Diamagnetism and the Landau bound combined

A particle in the plane has H = Π² + V, where Π = p − A and ħ = 2m = 1. The field curl A is B = 3r/2, and V = r²/2 + r/2. Enclose its lowest energy E₀ over all angular momenta.

Bounds are rounded outwards (lower ones down, upper ones up). Gaps and percentages come from the rounded numbers as printed.

As [Π₁, Π₂] = iB, Π² − B is a square. By the diamagnetic inequality also Π² ≥ div W − W² for any radial field W, with div W = W′ + W/r. Mixing them in shares θ and 1 − θ gives H ≥ U = V + θB + (1 − θ)(div W − W²).

θ = 1 has U = r²/2 + 2r, and so E₀ ≥ 0.

θ = 0 with W = 2r/3 + 1/6 has
  U = r²/2 + r/2 + (−4r²/9 − 2r/9 + 47/36 + 1/(6r)) = r²/18 + 5r/18 + 47/36 + 1/(6r)
  r(U − 7/4) = r³/18 + 5r²/18 − 4r/9 + 1/6 = (r − 2/3)²(r/18 + 19/54) + 5/486 ≥ 0
so E₀ ≥ 7/4 = 1.75.

θ = 1/4 with W = 4r/5 + 3/10 has
  U = r²/2 + r/2 + (1/4)(3r/2) + (3/4)(−16r²/25 − 12r/25 + 151/100 + 3/(10r)) = r²/50 + 103r/200 + 453/400 + 9/(40r)
  r(U − 29/16) = r³/50 + 103r²/200 − 17r/25 + 9/40 = (578/1125)(r − 45/68)² + r³/50 + 11r²/9000 ≥ 0
so E₀ ≥ 29/16 > 1.812.

Upper bound. Take A azimuthal, of size r²/2. Radial states see the potential r⁴/4 + r²/2 + r/2. The state ψ = e^(−a²r²/2) has ⟨rⁿ⁺²⟩/⟨rⁿ⟩ = (n + 2)/(2a²) and ⟨r⟩ = √π/(2a), and kinetic energy a². So ⟨H⟩ = a² + 1/(2a⁴) + 1/(2a²) + √π/(4a), which has a minimum near a = 1.12, and a = 7/6 gives E₀ ≤ 49/36 + 648/2401 + 18/49 + 3√π/14 < 2.379.

So 1.812 ≤ E₀ ≤ 2.379, a gap of 37% of ⟨Π²⟩ (1.55). Numerically (uncertified) E₀ ≈ 2.3602. On the same scale the lower bounds 0.000, 1.750 and 1.812 miss it by 152%, 39% and 35%, and the upper by 1.2%.